The magnetization curve of the spin-(½, 5/2) Heisenberg chain

Each cell n ∈ ℤ has spins aₙ and bₙ of lengths ½ and 5/2 (ħ = 1), and

H = H₀ − h Sᶻ_total, with H₀ = Σₙ [aₙ·bₙ + bₙ·aₙ₊₁].

Bound M, the ground state's Sᶻ per cell, for h ≥ 0.

Bounds on energies, M and h are rounded outwards (lower ones down, upper ones up). Widths come from the printed bounds.

Let e(h) be the ground-state energy per cell. At h = 4, the translates of

K = 0.39 a₁·b₁ + 0.61 a₂·b₂ + 0.61 b₁·a₂ + 0.39 b₂·a₃ − 1.02 aᶻ₁ − 1.96 aᶻ₂ − 1.02 aᶻ₃ − 2 bᶻ₁ − 2 bᶻ₂

add up to H. The lowest sectors of K begin at −10.98201 for total Sᶻ = 7/2 (20 states), −10.972 for 9/2 (12), −10.923 for 11/2 (5) and −9.5 for 13/2 (1). So e(4) ≥ −10.9821.

Below, L ≤ e comes in the same way from clusters of up to seven spins, with optimized weights. These are separate certificates, which are not printed, and L(4) = −10.97934 improves on the bound from K. A matrix-product state with ⟨H₀⟩ ≤ ε and magnetization m (both rounded safely) gives e ≤ U = ε − hm, rounded up. Reversing all spins shows that M ≥ 0 for h > 0. A ground state at h is a trial state at h′, so (h′ − h)M ≤ U(h) − L(h′), and the best h′ on each side gives the last column. A cluster certificate proves M = 3 for h > 6.001.

h | ε | m | U | L | proved M
0 | −2.9787 | 2 | −2.9787 | −2.9887 | within ±2.01
0.5 | −2.9787 | 2 | −3.9787 | −3.9805 | 1.980 to 2.001
1 | −2.97876 | 2 | −4.97876 | −4.97963 | 1.9965 to 2.0002
1.5 | −2.97876 | 2 | −5.97876 | −5.97937 | 1.9982 to 2.0002
2 | −2.97876 | 2 | −6.97876 | −6.97923 | 1.9991 to 2.0003
2.5 | −2.97876 | 2 | −7.97876 | −7.97915 | 1.99942 to 2.00039
3 | −2.97876 | 2 | −8.97876 | −8.97912 | 1.99959 to 2.00058
3.5 | −2.97876 | 2 | −9.97876 | −9.97916 | 1.9996 to 2.0012
4 | −2.97876 | 2 | −10.97876 | −10.97934 | 1.9997 to 2.0025
4.5 | −2.9787 | 2 | −11.9787 | −11.98 | 1.999 to 2.055
5 | −2.1027 | 2.1774 | −12.9897 | −13.006 | 2.01 to 2.40
5.5 | −0.4335 | 2.4965 | −14.1642 | −14.185 | 2.31 to 2.68
6 | 2.50001 | 3 | −15.49999 | −15.50001 | 2.62 to 3
6.5 | 2.5 | 3 | −17 | −17 | 3

The trial energy −2.97876 − 2h exceeds L(0.5) by at most 0.00174 and L(4) by at most 0.00058, so 2 − 0.00174/(h − 0.5) ≤ M ≤ 2 + 0.00058/(4 − h) in between. For 1.125 ≤ h ≤ 3.375, this keeps M within 1.9972 to 2.0010, where 2 is 2/3 of saturation. The trial state at h = 1 has, averaged over n, ⟨aᶻₙ⟩ = −0.411, ⟨bᶻₙ⟩ = 2.411, ⟨aₙ·bₙ⟩ = −1.489 and ⟨bₙ·aₙ₊₁⟩ = −1.489.

At h = 2.5, the rows 1 and 4 give (−4.97963 + 7.97876)/1.5 ≤ M ≤ (−7.97876 + 10.97934)/1.5. That interval depends on the cluster (a run of sites in the order a₁, b₁, a₂, …) as follows. The row a₁…a₃ beats the −10.9821 of K on the same cluster, because K has simple weights in place of the optimal ones.

best of up to three clusters of each length, by the sum of both L | L(1) | L(4) | M(2.5) | width, as a part of saturation | time
b₁a₂b₂ | −5.05 | −11.266 | 1.95 to 2.20 | 8.3% | 0.06 s
a₁…b₂ | −5.001 | −11.001 | 1.985 to 2.015 | 1.0% | 0.1 s
a₁…a₃ | −4.9845 | −10.9811 | 1.9961 to 2.0016 | 0.18% | 0.1 s
a₁…b₃ | −4.9808 | −10.981 | 1.9986 to 2.0015 | 0.097% | 0.8 s
first table (up to 7 spins) | −4.97963 | −10.97934 | 1.99942 to 2.00039 | 0.032% | 1 s

The rounded table can't prove an exactly flat plateau, but it limits how wide one can be. A state of magnetization M has ⟨H₀⟩ ≥ L + hM for every row of the first table. To be a ground state it must lie at or below every trial energy, which is possible only between the fields listed here for chosen values of M.

M | ⟨H₀⟩ ≥ | lowest h | highest h
0 | −2.9887 | 0 | (−2.97876 + 2.9887)/2 ≤ 0.01
1 | −2.9887 | 0 | (−2.97876 + 2.9887)/(2 − 1) ≤ 0.01
2 | −2.97912 | 0 | (−2.1027 + 2.97912)/(2.1774 − 2) ≤ 4.95